Lowest level of an undecomino with free and hard walls

· · · A ·
· · · B C
D E F G ·
H I J K ·

In the union of these 11 unit squares, a particle has the energy ∫|∇ψ|² + ∮αψ², so that ∂ψ/∂n + αψ = 0 on the boundary. Here α = ∞ (hard, ψ = 0) along the bottom of C; and α = 0 (free, or Neumann) on every other wall. Bound the lowest eigenvalue λ, in the continuum. Then bound the probabilities of some well-occupied squares.

Bounds, including those on probabilities, are rounded outwards (lower ones down, upper ones up). Gaps and the probabilities' ranges come from the printed bounds.

Along a straight run of squares, the energy per unit probability is at least the lowest level of an interval with the same length and end coefficients.

direction | runs | length | α at the ends | level ≥
along x | A | 1 | 0, 0 | 0
along x | BC | 2 | 0, 0 | 0
along x | DEFG, HIJK | 4 | 0, 0 | 0
along y | ABGK | 4 | 0, 0 | 0
along y | C | 1 | 0, ∞ | 2.4674
along y | DH, EI, FJ | 2 | 0, 0 | 0

No square's two runs are cheaper than A's, so slicing gives only λ ≥ 0.

From above, try a piecewise bilinear ψ with these corner values:

 ·  ·  ·  3  3  ·
 ·  ·  ·  3  3  1
20 19 16  9  0  0
20 19 16 12 11  ·
20 19 17 14 13  ·

Summed over A to K, ∫|∇ψ|² = (0 + 216 + 34 + 6 + 54 + 204 + 508 + 6 + 40 + 88 + 30)/6 = 593/3 and ∫ψ² = (324 + 594 + 52 + 13692 + 11052 + 6420 + 2542 + 13692 + 11362 + 7876 + 5640)/36 = 36623/18. So λ ≤ 3558/36623 ≤ 0.09716.

Hersch's method gives each shared edge its own number p, and adds p∫ψ² over that edge to the energy on one side and −p∫ψ² on the other, which changes nothing in total. Each square then separates into intervals with these Robin coefficients at their ends (α at walls), and λ is at least the lowest square's level. The table gives each interval's two coefficients and its ground state, with rounded constants and coordinates measured within the square, and adds up the exact levels, each rounded down.

square | x ends: ground state | y ends: ground state | level ≥
A | (0, 0): 1 | (0.05, 0): cos(0.222(1−y)) | 0.0491
B | (0, 1.42): cos(0.971x) | (−0.67, −0.05): cosh(0.942(1−y) − 0.053) | 0.9428 − 0.8880 = 0.0548
C | (−1.42, 0): cosh(1.55(1−x)) | (∞, 0): sin(πy/2) | −2.4122 + 2.4674 = 0.0552
D | (0, 0.05): cos(0.222x) | (0, 0): 1 | 0.0491
E | (−0.05, 0.12): cos(0.250x + 0.20) | (−0.01, 0): cosh(0.100(1−y)) | 0.0625 − 0.0101 = 0.0524
F | (−0.12, 0.28): cos(0.346x + 0.33) | (−0.07, 0): cosh(0.268(1−y)) | 0.1199 − 0.0717 = 0.0482
G | (−0.28, 0): cosh(0.555(1−x)) | (−0.15, 0.67): cos(0.597y + 0.25) | −0.3082 + 0.3562 = 0.0480
H | (0, 0.05): cos(0.222x) | (0, 0): 1 | 0.0491
I | (−0.05, 0.1): cos(0.210x + 0.23) | (0, 0.01): cos(0.0998y) | 0.0442 + 0.0099 = 0.0541
J | (−0.1, 0.09): cosh(0.138(1−x) + 0.78) | (0, 0.07): cos(0.262y) | −0.0191 + 0.0683 = 0.0492
K | (−0.09, 0): cosh(0.305(1−x)) | (0, 0.15): cos(0.378y) | −0.0928 + 0.1427 = 0.0499

Hence λ ≥ 0.0480, set by G. Subdividing tightens this. Each row below uses the optimal p on its grid for the lower bound, and Rayleigh–Ritz with piecewise biquadratic functions for the upper one. Graded parts grow as 1:3:5:… from both ends.

parts per side | numbers p | functions | lower | upper | gap/upper | time
1 | 13 | 60 | 0.0504 | 0.0819 | 38% | 7 ms
2 equal | 70 | 208 | 0.0566 | 0.0773 | 27% | 20 ms
4 graded | 316 | 768 | 0.0638 | 0.0732 | 13% | 40 ms
8 graded | 1336 | 2944 | 0.0675 | 0.0716 | 5.7% | 0.1 s
16 graded | 5488 | 11520 | 0.0692 | 0.0710 | 2.5% | 0.7 s

Add a potential ±v where the ground state has probability P. As a trial state it gives λ(±v) ≤ λ ± vP, so with λ ≤ 0.0710, Hersch's lower bounds on λ(+v) and λ(−v) confine P.

place | v | λ(+v) ≥ | λ(−v) ≥ | proved range of P | best trial state
H | 0.2 | 0.0989 | 0.0328 | 13.9% to 19.1% | 16.7%
D | 0.2 | 0.0987 | 0.0330 | 13.8% to 19.0% | 16.6%
I | 0.2 | 0.0965 | 0.0387 | 12.7% to 16.2% | 14.6%
E | 0.2 | 0.0958 | 0.0394 | 12.4% to 15.8% | 14.2%